Is there a gap in a chain of 4 species with biased exchange?

Each site of an infinite chain has the states |0⟩, |1⟩, |2⟩, |3⟩, and H = Σhᵢ, where hᵢ acts on 2 consecutive sites as 3P₁ + P₂ + P₃ + 2P₄ + 2P₅ + 2P₆ + (1/2)P₇, with orthogonal projectors on
P₁: |01⟩ − 4|10⟩
P₂: |02⟩ − 4|20⟩
P₃: |03⟩ − 4|30⟩
P₄: |12⟩ − 2|21⟩
P₅: |13⟩ − 2|31⟩
P₆: 2|23⟩ − 3|32⟩
P₇: the span of |11⟩, |22⟩, |33⟩
Bound Δ, the infimum of the positive spectrum over all finite defects and domain walls between zero-energy states.

All bounds are rounded outwards (lower ones down, upper ones up). The percentage width comes from the printed bounds, as does the percentage after “at least”, which is rounded down.

The moves conserve the counts N(1), N(2) and N(3). Up to period 3, the repeating pattern on which no term acts is 0.

Upper bounds. H maps a finite defect in such patterns only to other shapes and positions of it, and any positive level among these is at least Δ (z is the Bloch phase per step, tried at ±1). A search of hundreds of defects for low levels gave these examples:
- …000 1 000… only hops, in steps of 1. On it 17H = 51 − 12z − 12z⁻¹. At z = 1 this is 27/17.
- …000 2 000… only hops, in steps of 1. On it 17H = 17 − 4z − 4z⁻¹. At z = 1 this is 9/17.

On 3 sites, h₁+h₂ splits the strings on which it acts into connected classes. Those with the lowest nonzero levels are:
002 020 200 (and 1 more with this spectrum): [[1,−4,0], [−4,17,−4], [0,−4,16]]/17, eigenvalues 0, 13/17, 21/17
011 101 110: [[23,−24,0], [−24,102,−24], [0,−24,113]]/34, characteristic polynomial 1156x³ − 8092x² + 15319x − 5493, eigenvalues 0.465, 2.59, 3.95
022 202 220 (and 1 more with this spectrum): [[19,−8,0], [−8,34,−8], [0,−8,49]]/34, characteristic polynomial (x − 1)(1156x² − 2312x + 803), eigenvalues (34 − √353)/34, 1, (34 + √353)/34
023 032 203 230 302 320: [[149,−204,−52,0,0,0], [−204,319,0,0,−52,0], [−52,0,221,−52,0,0], [0,0,−52,344,0,−204], [0,−52,0,0,221,−52], [0,0,0,−204,−52,514]]/221, characteristic polynomial x(17x − 13)(17x − 21)(289x³ − 1734x² + 3163x − 1670), eigenvalues 0, 13/17, 0.924, 21/17, 2.11, …
112 121 211 (and 3 more with this spectrum): [[9,−8,0], [−8,20,−8], [0,−8,21]]/10, characteristic polynomial 100x³ − 500x² + 661x − 186, eigenvalues 0.385, 1.61, 3.01
223 232 322 (and 1 more with this spectrum): [[29,−24,0], [−24,52,−24], [0,−24,49]]/26, characteristic polynomial 676x³ − 3380x² + 4325x − 1114, eigenvalues 0.343, 1.54, 3.12

A short certificate, checked exactly, is M = 0.65{h₁,h₂} + 0.35{h₂,h₃} + {h₁,h₃} + ΣᵢΣ_P aᵢ(P) g(P) Pᵢ ≥ 0, where h = Σg(P) P:
projector | g | a₁, a₂, a₃ | g − Σa
P₁ | 3 | 2.2, 0.4, 0.23 | 0.17
P₂, P₃ | 1 | 0.1, 0.6, 0.13 | 0.17
P₄ | 2 | 0.69, 0.95, 0.19 | 0.17
P₅ | 2 | 0.7, 0.72, 0.41 | 0.17
P₆ | 2 | −0.4, 1.6, 0.63 | 0.17
P₇ | 1/2 | 0.12, 0.15, 0.06 | 0.17
The anticommutators have total weight 1 at each distance up to 2, as in H², and farther terms commute and have products ≥ 0. So the translates of M add up to at most H² − 0.17H, and Δ ≥ 0.17.

Lower bounds. Let εₘ be the least nonzero level of m consecutive terms with open ends. Terms more than 1 apart commute, so their products are ≥ 0, and ‖h‖ ≤ 3. Squaring the block and adding its translates, as Knabe did, then gives Δ ≥ (mεₘ − 3)/(m − 1), which no length below makes positive. More flexibly, a semidefinite program makes Σᵢⱼhᵢhⱼ/(m − |i − j|) − γΣhᵢ/m + Y⊗1 − 1⊗Y ≥ 0 on the block, where Y acts on the excited states of m − 1 terms, within each class of strings that they connect. Over all translates Y cancels and only distant products are missing, so H² ≥ γH and Δ ≥ γ.
m | largest matrix | εₘ ≥ | in the class of | unknowns in Y | γ | seconds
2 | 6 | 0.3434 | 223 | 9 | 0.132 | 0.06
3 | 24 | 0.2783 | 1223 | 126 | 0.363 | 0.2
4 | 60 | 0.2735 | 01223 | 1413 | 0.529411 | 1
5 | 180 | 0.2727 | 001223 | – | not run | 0.3

What mattered at m = 4. Each version of that inequality is limited by a worst block state (uncertified), whose products at distance 0, 1, … add up to about the best γ, in units of its energy. With Y = 0 it has 2, 13, 64, 21% of its energy on successive terms, whereas Y forces equal shares.
version | % of its energy in the leading parts of h | products by distance | γ
Y = 0 | P₇: 82, P₄: 8, P₆: 7, P₂: 2, the rest: 1 | 0.745, −0.614, 0.003, 0.0001 | 0.134
no products beyond distance 1 | P₇: 40, P₅: 33, P₆: 16, P₄: 11 | 1.395, −0.965 | 0.429
full | P₃: 68, P₂: 32 | 1.000, −0.471, ≈0, ≈0 | 0.529411

So 0.529411 ≤ Δ ≤ 9/17, a width of under 0.001% of the upper bound. The level ε₅ ≤ 0.2728, with <1, 1, 10, 68, 21% of its energy on successive terms, lies at least 48% below Δ: the ends put it inside the bulk gap.